Delsarte–Yudin and Cohn–Woo three-point bounds for 38 particles on the sphere S¹³ with the Yukawa repulsion exp(−2r)/r

N = 38 classical particles lie on the unit sphere in ℝ¹⁴, and r is the chord between two. The energy E sums exp(−2r)/r over all 703 pairs, and E₀ is its minimum.

Bounds are rounded outwards (lower ones down, upper ones up). The percentages that pairs and triples leave or close come from the printed bounds.

Write exp(−2r)/r as f(t), with t = x·y = 1 − r²/2. The zonal polynomials of S¹³ are P₁ = t, P₂ = (14t² − 1)/13, P₃ = (16t³ − 3t)/13, P₄ = (96t⁴ − 32t² + 1)/65, … By the addition theorem, each structure factor S_k = 1 + (1/19) Σ_pairs P_k(t) is a sum of squares. For h = Σ c_k P_k,
E = 722 c₀ − 19 h(1) + Σ_pairs (f − h) + 19 Σ_(k≥1) c_k S_k,
so E₀ ≥ 722 c₀ − 19 h(1) if h ≤ f and c₁, c₂, … ≥ 0.

Where should h touch f? The uniform moments are ⟨t^j⟩ = 0, 1/14, 0, 3/224, … If S₁ to S_m vanished, a particle's 37 partners would have Σ t^j = 38⟨t^j⟩ − 1 = −1, 12/7, −1, −55/112, … up to j = m. Rule m, the Gauss or Radau quadrature for these sums, puts w partners at each root t of a polynomial. As f's derivatives are nonnegative, its Hermite interpolant there is an h ≤ f. Each has c_k ≥ 0, and proves E₀ ≥ 19 Σ w f. The last column is the rule's own 1 + Σ w P_(m+1)(t), which no real configuration can make negative. All entries are calculated from the unrounded t and w.
m | polynomial | t (w) | f(t) | lower bound | S_(m+1)
1 | 37t + 1 | −1/37 (37) | 0.03970 | 27.91 | −1.8
2 | (t + 1)(252t − 5) | −1 (1.7), 0.020 (35.3) | 0.009158, 0.04342 | 29.418 | −0.86
3 | 161t² + 91t − 5 | −0.616 (4.3), 0.050 (32.7) | 0.01527, 0.04610 | 29.890 | 1.6
At m = 4, the rule has a root outside (−1, 1). Rule 3 has S₅ = 1.1, S₆ = 0.80, S₇ = 1.0, S₈ = 1.0, S₉ = 1.0, and nothing negative up to k = 16, so by duality those degrees add nothing.

For an explicit h of degree 3, round the nodes to −0.6, −0.6, 0.05, 0.05 (doubled where h is tangent). Calculated unrounded and shown to 7 decimals, f's divided differences are
order 0: 0.0156187, 0.0156187, 0.0460634, 0.0460634
order 1: 0.0223431, 0.0468379, 0.0910797
order 2: 0.0376843, 0.0680642
order 3: 0.0467383
h = 0.0156187 + 0.0223431(t + 0.6) + 0.0376843(t + 0.6)² + 0.0467383(t + 0.6)²(t − 0.05)
= 0.0417497 + 0.0815858t + 0.0914334t² + 0.0467383t³
= 0.0482806 + 0.0903492 P₁ + 0.0849024 P₂ + 0.0379749 P₃.
Here f − h = (t + 0.6)²(t − 0.05)² f⁽⁴⁾(ξ)/24 ≥ 0, h(1) = 0.261507 and E₀ ≥ 29.88.

Could real particles follow rule 3? Call its shells A, B. The polynomials ℓ_a = Σ ℓ_ak P_k that are 1 on shell a and 0 on the others are 0.0757 − 1.5013 P₁, 0.9243 + 1.5013 P₁. Sums of their products would be uniform averages, so a pair in shell c, at t, would carry 38 Σ ℓ_ak ℓ_bk P_k(t)/n_k − ℓ_a(1)δ_bc − ℓ_b(1)δ_ac triangles with the other sides a and b, where n_k = 1, 14 counts harmonics. The table uses the unrounded t and ℓ.
ab on c | Gram determinant | count
AA on A | −0.604 | −0.697
AB on A | 0.278 | 4.001
BB on A | 0.613 | 28.696
AA on B | 0.278 | 0.527
AB on B | 0.613 | 3.777
BB on B | 0.993 | 27.92
The count is negative for AA on A. About one particle, each of its B partners would see others at azimuthal cosines −0.62 (×3.777), 0.048 (×27.92), so (from the unrounded values) their structure factors on S¹² would start 0, 0, 0.13, 1.6, 1.15, 0.79.

For three distinct particles x, y, z let u = x·y, v = x·z, p = y·z − uv and q = (1 − u²)(1 − v²). The zonal polynomials of the azimuths about x become Q₀ = 1, Q₁ = p, Q₂ = (13p² − q)/12, Q₃ = (5p³ − pq)/4, Q₄ = (85p⁴ − 30p²q + q²)/56, Q₅ = (323p⁵ − 170p³q + 15pq²)/168, … Averaged over triples, M_k[i, j] = 36⟨u^i v^j Q_k⟩ + ⟨u^(i+j) (1 − u²)^k⟩ is positive semidefinite, by the same addition theorem, and the Gram determinant requires q ≥ p². A semidefinite program adds this up to total degree D, and interval arithmetic verifies its bound.
D | moments | nearest shells t (w) with w > 0.06, uncertified | lower bound | seconds
6 | 22 | −1 (0.2), −0.59 (4.1), 0.02 (18.5), 0.09 (14.2) | 29.922 | 0.2
8 | 40 | −0.72 (2.4), −0.26 (4.2), 0.06 (30.2), 0.47 (0.2) | 30.029 | 0.5
10 | 66 | −1 (0.2), −0.7 (2.2), −0.33 (1.5), −0.02 (21.7), 0.15 (11.4) | 30.0651 | 1.4
12 | 101 | …, −0.89 (0.2), −0.65 (2.7), −0.28 (0.6), −0.004 (26.2), 0.19 (7.1) | 30.0797 | 5.0
14 | 146 | −1 (0.2), −0.65 (3.1), 0 (27.9), 0.21 (5.8) | 30.0811 | 9.3
16 | 203 | −1 (0.2), −0.65 (3.1), 0 (27.9), 0.21 (5.8) | no gain | 20

The best of 1000 numerical descents has, numerically, 6 kinds of site (8 + 8 + 8 + 6 + 4 + 4), with t from −0.794 to 0.300. Its verified energy gives 30.0811 ≤ E₀ ≤ 30.1357. Random positions average 36.035, so the correlation energy (the amount that the upper bound saves) is 5.899. Pairs alone leave 4.2% of the correlation energy. Triples close 13.0% of that at D = 6, 56.6% at D = 8, 71.3% at D = 10, 77.2% at D = 12, 77.8% at D = 14 and 77.8% at D = 16, leaving 0.93%.

At D = 8 the gain over pairs (uncertified) falls to 44% without M₀, 22% without M₁ and 62% without M₂. It stays above 95% without any one of q ≥ p², M₃ and M₄. At D = 14, S₁ to S₅ are 0, 0.0051, 0.050, 1.8, 0.86 in the relaxed optimum (where 0 means under 10⁻⁴) and 1.2×10⁻⁶, 0.0062, 0.075, 1.8, 0.82 in the trial. On the trial, the certificate's slack comes from penalized triangles (52%), M₂ (24%), M₀ (10%), M₁ (7%), pairs off the contacts (7%) and smaller terms (under 1%). No pair's slack can exceed the gap, so interval bounds on it show that a ground state has every r ≥ 0.44.